Building Bazley's bound for ¹A₁, ³A₁ and ³E in LiH₆⁷⁺ (centred octahedron, R = 1.5 bohr)

Two electrons move in the continuum around fixed nuclei: Li and H(2) are the poles of a regular octahedron and H(3), H(4), H(5) and H(6) go round its equator, all at a distance R from H(1) at its centre, where R = 1.5. In atomic units Ĥ = h₁ + h₂ + 1/r₁₂, with h = −∇²/2 − 1/r_H(1) − 3/r_Li − 1/r_H(2) − 1/r_H(3) − 1/r_H(4) − 1/r_H(5) − 1/r_H(6). Energies omit the nuclear repulsion, 5·1/1.5 + 3/1.5 + 8·1/2.1213 + 4·3/2.1213 + 2·1/3 + 3/3 ≈ 16.428. The point group is C4v, with H(1) at (0, 0, −0.33), Li at (0, 0, 1.17), H(2) at (0, 0, −1.83) and H(3) at (1.50, 0, −0.33) and the others placed by symmetry. In each of the sectors ¹A₁ (totally symmetric), ³A₁ and ³E (transforming like x), the levels are E₀ ≤ E₁ ≤ …, with each multiplet counted once. Which configurations carry the lower bound on E₀?

Bounds are rounded outwards (lower ones down, upper ones up). Gaps and percentages come from the printed numbers.

The states of h below −2.09 are counted by the eigenvalues above 1 of its Birman–Schwinger kernel. Expanding that in 1995 Sturmians, with a bound on the rest, shows that eigenvalue number 23 is at most 0.976, so there are only 22: 8×a₁ + 5×e + 2×b₁ + 2×b₂. Gaussian orbitals |i⟩ approximate those, and b₁ + e + 4×a₁ more, marked °, allow for correlation. Bounds on their residuals prove h ≥ Σ eᵢ|i⟩⟨i| − 2.09(1 − P), where P projects on all 29. These are the main ones used below, with their radius about the centre of charge, their mean inverse distance from each kind of centre (which shows where they sit) and their e:

orbital | √⟨r²⟩ | ⟨1/r_H(1)⟩ | ⟨1/r_Li⟩ | ⟨1/r_H(2)⟩ | ⟨1/r_H(3)⟩ | e
1a₁ | 1.24 | 0.71 | 2.92 | 0.34 | 0.49 | −7.437
2a₁ | 1.12 | 1.42 | 0.80 | 0.63 | 0.66 | −5.382
1e | 1.52 | 0.77 | 0.65 | 0.46 | 0.66 | −4.347
3a₁ | 1.71 | 0.79 | 0.63 | 1.08 | 0.53 | −3.867
4a₁ | 1.9 | 0.82 | 0.62 | 0.41 | 0.57 | −3.578
2e | 1.8 | 0.60 | 0.76 | 0.44 | 0.52 | −3.363
5a₁ | 2.3 | 0.59 | 0.79 | 0.35 | 0.43 | −3.016
6a₁ | 2.0 | 0.65 | 0.66 | 0.86 | 0.50 | −2.816
3e | 2.6 | 0.53 | 0.45 | 0.36 | 0.44 | −2.537
4e | 2.4 | 0.50 | 0.46 | 0.55 | 0.48 | −2.451
6e° | 2.1 | 0.57 | 1.09 | 0.34 | 0.47 | −1.897
9a₁° | 2.2 | 0.93 | 1.14 | 0.39 | 0.47 | −1.634
10a₁° | 2.2 | 0.61 | 1.24 | 0.71 | 0.54 | −1.478
12a₁° | 2.4 | 0.81 | 1.74 | 0.52 | 0.49 | −0.822

Without repulsion a configuration has its bare energy, the sum of its e. A state with an electron outside P is only known to lie above −7.437 − 2.09 = −9.527, a ceiling on every bound from these orbitals. Bazley's projection restores part of the repulsion: by Cauchy–Schwarz, 1/r₁₂ is at least the operator that is (Q r₁₂ Q)⁻¹ on a set Q of configurations and 0 elsewhere, so that replacement lowers every level. A bound is set either by an eigenvalue of the matrix inside Q or by something left outside. Q starts from the lowest configuration. Each later step adds the lowest one outside if that holds the bound down, and otherwise the one that gains most at that step. The first few give a certificate: with their bare energies D on a diagonal and a rounded matrix M ≥ Q r₁₂ Q, completing squares in D + M⁻¹ − x leaves as many negative ones as there are eigenvalues below x. That is done with the exact M⁻¹ and shown rounded, without terms under 0.0005, and rounding M and x can leave it a little below the table's row for the same configurations. The conclusions use each table's last row, and not these short certificates.

¹A₁ has 12·13/2 (a₁⊗a₁) + 6·7/2 (e⊗e) + 3·4/2 (b₁⊗b₁) + 2·3/2 (b₂⊗b₂) = 108 configurations. From above, 128 correlated Gaussians give −13.2410, which leaves 1.6330 to recover from bare (1a₁)².

added to Q | its bare energy | bound set by | E₀ ≥ | recovered
(1a₁)² | −7.437 − 7.437 = −14.874 | Q's matrix | −13.557 | 80.6%
1a₁ 2a₁ | −7.437 − 5.382 = −12.819 | Q's matrix | −13.532 | 82.2%
1a₁ 5a₁ | −7.437 − 3.016 = −10.453 | Q's matrix | −13.513 | 83.3%
1a₁ 4a₁ | −7.437 − 3.578 = −11.015 | Q's matrix | −13.502 | 84.0%
1a₁ 9a₁° | −7.437 − 1.634 = −9.071 | Q's matrix | −13.490 | 84.8%
1a₁ 12a₁° | −7.437 − 0.822 = −8.259 | Q's matrix | −13.474 | 85.7%
1a₁ 10a₁° | −7.437 − 1.478 = −8.915 | Q's matrix | −13.462 | 86.5%
all 108 |  | Q's matrix | −13.380 | 91.5%

For the first three, with x = −13.516:

rows of M | rows of M⁻¹, to four decimals | diagonal of D + M⁻¹ − x
0.760  −0.206  −0.145 | 1.3866  0.1803  0.1148 | 0.0286
−0.206  1.650  −0.104 | 0.1803  0.6316  0.0480 | 1.3286
−0.145  −0.104  1.915 | 0.1148  0.0480  0.5335 | 3.5965

The quadratic form is about 3.596(v₃ + 0.032v₁ + 0.013v₂)² + 1.328(v₂ + 0.135v₁)² + 0.0008v₁². Outside Q nothing is below 1a₁ 3a₁ at −11.304, so E₀ ≥ −13.516, against the table's −13.513.

³A₁ has 12·11/2 (a₁⊗a₁) + 6·5/2 (e⊗e) + 3·2/2 (b₁⊗b₁) + 2·1/2 (b₂⊗b₂) = 85 configurations. From above, 128 correlated Gaussians give −12.1960, which leaves 0.6230 to recover from bare 1a₁ 2a₁.

added to Q | its bare energy | bound set by | E₀ ≥ | recovered
1a₁ 2a₁ | −7.437 − 5.382 = −12.819 | Q's matrix | −12.253 | 90.9%
1a₁ 3a₁ | −7.437 − 3.867 = −11.304 | Q's matrix | −12.238 | 93.3%
1a₁ 4a₁ | −7.437 − 3.578 = −11.015 | Q's matrix | −12.234 | 93.9%
2a₁ 5a₁ | −5.382 − 3.016 = −8.398 | Q's matrix | −12.231 | 94.4%
2a₁ 9a₁° | −5.382 − 1.634 = −7.016 | Q's matrix | −12.228 | 94.9%
1a₁ 6a₁ | −7.437 − 2.816 = −10.253 | Q's matrix | −12.225 | 95.3%
2a₁ 3a₁ | −5.382 − 3.867 = −9.249 | Q's matrix | −12.222 | 95.8%
all 85 |  | Q's matrix | −12.207 | 98.2%

For the first three, with x = −12.234:

rows of M | rows of M⁻¹, to four decimals | diagonal of D + M⁻¹ − x
1.766  −0.397  −0.191 | 0.5946  0.0997  0.0553 | 0.0096
−0.397  2.357  0.020 | 0.0997  0.4410  0.0051 | 1.3710
−0.191  0.020  2.019 | 0.0553  0.0051  0.5005 | 1.7195

The quadratic form is about 1.719(v₃ + 0.032v₁ + 0.003v₂)² + 1.371(v₂ + 0.073v₁)² + 0.0006v₁². Outside Q nothing is below 1a₁ 5a₁ at −10.453, so E₀ ≥ −12.234.

³E has 12·6 (a₁⊗e) + 6·3 (e⊗b₁) + 6·2 (e⊗b₂) = 102 configurations. From above, 128 correlated Gaussians give −11.1940, which leaves 0.5900 to recover from bare 1a₁ 1e.

added to Q | its bare energy | bound set by | E₀ ≥ | recovered
1a₁ 1e | −7.437 − 4.347 = −11.784 | Q's matrix | −11.246 | 91.2%
1a₁ 2e | −7.437 − 3.363 = −10.800 | Q's matrix | −11.235 | 93.1%
1a₁ 3e | −7.437 − 2.537 = −9.974 | Q's matrix | −11.227 | 94.4%
1e 4a₁ | −4.347 − 3.578 = −7.925 | Q's matrix | −11.224 | 94.9%
2a₁ 2e | −5.382 − 3.363 = −8.745 | Q's matrix | −11.221 | 95.4%
1a₁ 6e° | −7.437 − 1.897 = −9.334 | Q's matrix | −11.220 | 95.6%
2a₁ 6e° | −5.382 − 1.897 = −7.279 | Q's matrix | −11.219 | 95.8%
all 102 |  | Q's matrix | −11.209 | 97.5%

For the first three, with x = −11.228:

rows of M | rows of M⁻¹, to four decimals | diagonal of D + M⁻¹ − x
1.857  −0.394  −0.315 | 0.5735  0.1150  0.0623 | 0.0175
−0.394  1.889  0.139 | 0.1150  0.5545  −0.0154 | 0.9825
−0.315  0.139  2.644 | 0.0623  −0.0154  0.3864 | 1.6404

The quadratic form is about 1.640(v₃ + 0.038v₁ − 0.009v₂)² + 0.982(v₂ + 0.118v₁)² + 0.0015v₁². Outside Q nothing is below 1a₁ 4e at −9.888, so E₀ ≥ −11.228, against the table's −11.227.

Taking out of the full Q every configuration with an orbital of one symmetry lowers the bounds by:

orbitals | ¹A₁ | ³A₁ | ³E
a₁ | 1.494 (to bare (1a₁)²) | 0.612 (to bare 1a₁ 2a₁) | 0.575 (to bare 1a₁ 1e)
e | 0.023 | 0.003 | 0.575 (to bare 1a₁ 1e)
b₁ | under 0.001 | under 0.001 | 0.002
b₂ | under 0.001 | under 0.001 | 0.001

The full bounds took 65 s. In the vector that attains each (uncertified), the slack comes from the projected repulsion and from replacing h by e. Those two parts reach from the unrounded bound up to that vector's own true energy, and so need not add up to the gap to the Gaussians' upper bound. That gap is also given relative to the ionization energy (the ion's ground energy, from a separate trial function, less this level's upper bound: −7.434 + 13.241 = 5.807 for ¹A₁, −7.434 + 12.196 = 4.762 for ³A₁, −7.434 + 11.194 = 3.760 for ³E).

sector | leading weights | true − projected repulsion | ⟨h₁ + h₂⟩ − bare | gap
¹A₁ | (1a₁)² 0.959, 1a₁ 2a₁ 0.031, 1a₁ 5a₁ 0.0026 | 1.5400 − 1.3854 = 0.1546 | 0.0088 | 0.1390 (2.4%)
³A₁ | 1a₁ 2a₁ 0.989, 1a₁ 3a₁ 0.0078, 1a₁ 4a₁ 0.0012 | 0.6009 − 0.5935 = 0.0074 | 0.0037 | 0.0110 (0.23%)
³E | 1a₁ 1e 0.979, 1a₁ 2e 0.017, 1a₁ 3e 0.0018 | 0.5644 − 0.5520 = 0.0124 | 0.0037 | 0.0150 (0.40%)